Choosing moments to bound the energy of a C₁₁H₁₁ anion with one hexagon in the extended Hubbard model

The neutral parent is C₁₁H₁₁, with the SMILES [CH2]C1=C(C=C)C(=C)C=CC1=C. Its 11 carbons, numbered in that order, have one π orbital each, and the 11 bonds are 1–2–3–4–5, 6–7, 8–9–10–11, 2–10, 3–6 and 6–8. The Hamiltonian is H = −t Σ hᵢⱼ + U Σ nᵢ↑nᵢ↓ + V Σ (nᵢ − 1)(nⱼ − 1), where hᵢⱼ = Σσ (c†ᵢσ cⱼσ + h.c.) hops along a bond. Here t = 1, U = 3 and V = 0.5 on the bonds, so energies are in units of t.

E₀ is the lowest energy of this finite lattice model with 12 π electrons. Which of nine families of constraints raise a lower bound on it most cheaply?

Bounds are rounded outwards (lower ones down, upper ones up). Unless stated otherwise, gaps and percentages come from the printed numbers.

The Hückel levels are ±2.337, ±1.593, ±1.414, ±0.907, ±0.419 and 0, so 12 free electrons close a shell below a gap of 0.419, at a total of −13.34. With the interaction, the best determinant found, which breaks spin symmetry with |n↑ − n↓| up to 0.75, gives E₀ ≤ −4.880, and a Lanczos vector of spin 0 over 213,444 determinants gives E₀ ≤ −5.936. Their difference, 1.056, serves as the correlation energy.

A ground state makes the matrix ⟨A†B⟩ positive semidefinite for A, B in any list of operators, and has ⟨A†(Σnᵢ − 12)⟩ = 0, so the least ⟨H⟩ under these conditions is a lower bound. The first list has 1, cᵢσ, nᵢ, nᵢ↑nᵢ↓, cᵢ↑cᵢ↓, the spins Sᵢ and their adjoints. Averaging over spin rotations leaves 407 unknown moments, and the bound is −10.610. No state has the optimal moments found. They make atom 8 empty, single and double with probabilities p₀ = 0.000, p₁ = 0.986 and p₂ = 0.014, for which Cauchy–Schwarz limits √(⟨h₆₈⟩² + ⟨h₈₉⟩²) to √(8p₁)(√p₀ + √p₂) = 0.33, yet they have √(0.907² + 1.621²) = 1.86.

At atom 2 the equations of motion are
  [c₂↑, H] = −c₁↑ − c₃↑ − c₁₀↑ + 3n₂↓c₂↑ + φc₂↑,
  [n₂↓c₂↑, H] = 3n₂↓c₂↑ + φn₂↓c₂↑ − (n₂↓c₁↑ − S⁻₂c₁↓ + c†₁↓c₂↑c₂↓) − (n₂↓c₃↑ − S⁻₂c₃↓ + c†₃↓c₂↑c₂↓) − (n₂↓c₁₀↑ − S⁻₂c₁₀↓ + c†₁₀↓c₂↑c₂↓),
where φ = 0.5(n₁ − 1) + 0.5(n₃ − 1) + 0.5(n₁₀ − 1) is the potential of the other atoms.
They suggest some of these nine candidates, each taken together with adjoints, spin-rotated images and i ↔ j:
- Hubbard operators: nᵢ↓cᵢ↑ on the 11 atoms
- bond hops: c†ᵢσ cⱼσ′ on the 11 bonds
- bond pairs: cᵢσ cⱼσ′ on the 11 bonds
- spin-dressed electrons: Sᶻᵢcⱼ↑ + S⁻ᵢcⱼ↓ on the 11 bonds
- charge-dressed electrons: nᵢcⱼ↑ on the 11 bonds
- exchange operators: Sᵢ·Sⱼ on the 11 bonds
- spin-dressed Hubbard operators: Sᶻᵢ(nⱼ↓ − ½)cⱼ↑ + S⁻ᵢ(nⱼ↑ − ½)cⱼ↓ on the 11 bonds
- two-site density matrices: ρ ⪰ 0 on the 11 bonds
- three-site density matrices: ρ ⪰ 0 on the 15 connected triples

Each round tries every candidate left. The table gives the share of the remaining gap that it closes, and in brackets the moments that it adds. Of those that close at least 2% and a third of the round's largest share, the best per added moment is kept. A row ends when its family is kept, and too large means over 3500 moments. We stop after six rounds. Figures for sets whose bounds aren't printed use unrounded values.

candidate | round 1 | round 2 | round 3 | round 4 | round 5 | round 6
Hubbard operators | 62% (165) | 55% (132)
bond hops | 73% (524) | 59% (502) | 30% (502) | 4% (457) | 5% (412) | 1% (367)
bond pairs | 37% (231) | 11% (209) | 0% (209) | <0.1% (194) | 1% (179) | 2% (149)
spin-dressed electrons | 0% (436) | 34% (403) | 28% (601) | 42% (936)
charge-dressed electrons | 43% (436) | 19% (403) | 41% (601)
exchange operators | 0% (253) | 0% (253) | 0% (253) | 0% (253) | 0% (223) | 0% (178)
spin-dressed Hubbard operators | 0% (496) | 13% (463) | 11% (601) | 15% (1011) | 22% (1211) | too large
two-site density matrices | 37% (33)
three-site density matrices | 65% (1098) | 44% (1065) | 36% (1020) | 25% (855) | 25% (675)

round | added | moments | largest block | seconds for the kept set | E₀ ≥ | gap/correlation energy
1 | two-site density matrices | 440 | 22 | 0.3 | −8.861 | 277%
2 | Hubbard operators | 572 | 22 | 0.4 | −7.242 | 124%
3 | charge-dressed electrons | 1173 | 44 | 1.5 | −6.701 | 72%
4 | spin-dressed electrons | 2109 | 66 | 9.4 | −6.378 | 42%
5 | three-site density matrices | 2784 | 66 | 15 | −6.267 | 31%
6 | bond pairs | 2933 | 66 | 17 | −6.259 | 31%

The spin-dressed electrons work together with the two-site density matrices: they raise the bound by under 0.001 in round 1, but by 0.985 in round 2. Once the Hubbard operators are in, the gain from bond hops falls from 1.732 to 0.396. Leaving one family out of the final set multiplies its gap by 1.00 (two-site density matrices), 1.58 (Hubbard operators), 1.70 (charge-dressed electrons), 1.72 (spin-dressed electrons), 1.35 (three-site density matrices) and 1.02 (bond pairs).

Here are some uncertified moments of the optima found, beside the trial state's. Spin correlations are left out where the energy needn't fix them yet.

moment | round 1 | round 2 | round 6 | trial state
⟨n₁⟩ | 1.171 | 1.155 | 1.123 | 1.147
⟨n₂⟩ | 1.043 | 1.038 | 1.083 | 1.064
⟨n₃⟩ | 1.120 | 1.100 | 1.148 | 1.231
⟨n₄⟩ | 1.075 | 1.065 | 1.062 | 1.060
⟨n₅⟩ | 1.219 | 1.113 | 1.097 | 1.148
⟨n₆⟩ | 1.049 | 1.052 | 1.082 | 1.067
⟨n₇⟩ | 1.197 | 1.155 | 1.115 | 1.151
⟨n₁↑n₁↓⟩ | 0.199 | 0.206 | 0.179 | 0.210
⟨n₂↑n₂↓⟩ | 0.123 | 0.205 | 0.225 | 0.217
⟨n₃↑n₃↓⟩ | 0.136 | 0.235 | 0.259 | 0.330
⟨n₄↑n₄↓⟩ | 0.176 | 0.201 | 0.195 | 0.198
⟨n₅↑n₅↓⟩ | 0.267 | 0.180 | 0.173 | 0.220
⟨n₆↑n₆↓⟩ | 0.114 | 0.215 | 0.225 | 0.221
⟨n₇↑n₇↓⟩ | 0.216 | 0.199 | 0.168 | 0.210
⟨h₁₂⟩ | 1.263 | 1.334 | 1.263 | 1.323
⟨h₂₃⟩ | 1.056 | 0.967 | 0.948 | 0.928
⟨h₂,₁₀⟩ | 0.950 | 0.825 | 0.802 | 0.720
⟨h₃₄⟩ | 1.193 | 1.044 | 0.973 | 0.920
⟨h₃₆⟩ | 0.932 | 0.919 | 0.928 | 0.916
⟨h₄₅⟩ | 1.425 | 1.461 | 1.429 | 1.498
⟨h₆₇⟩ | 1.151 | 1.277 | 1.202 | 1.280
⟨S₁·S₂⟩ | – | – | −0.301 | −0.318
⟨S₂·S₃⟩ | – | – | −0.127 | −0.114
⟨S₂·S₁₀⟩ | – | – | −0.093 | −0.084
⟨S₃·S₄⟩ | – | – | −0.157 | −0.118
⟨S₃·S₆⟩ | – | – | −0.120 | −0.108
⟨S₄·S₅⟩ | – | – | −0.394 | −0.406

With the multipliers checked in interval arithmetic, the families kept give −6.259 ≤ E₀ ≤ −5.936. For other values of V, here is the bracket with the first list and Hubbard operators, and the share of it that one more family closes.

V | 0 | 0.375 | 0.75 | 1.5 | 3
E₀ ≤ | −5.337 | −5.774 | −6.293 | −7.758 | −18.064
E₀ ≥ | −6.261 | −7.303 | −8.544 | −11.980 | −22.174
bond hops | 2% | 39% | 56% | 71% | 82%
bond pairs | 0% | 0.2% | 0.3% | 1% | 3%
spin-dressed electrons | 50% | 25% | 13% | 8% | 7%
charge-dressed electrons | 14% | 49% | 65% | 74% | 89%
exchange operators | 0% | 0% | 0% | 0% | 0%
spin-dressed Hubbard operators | 11% | 5% | 2% | 2% | 5%
two-site density matrices | 3% | 26% | 23% | 18% | 22%
three-site density matrices | 31% | 50% | 53% | 54% | 76%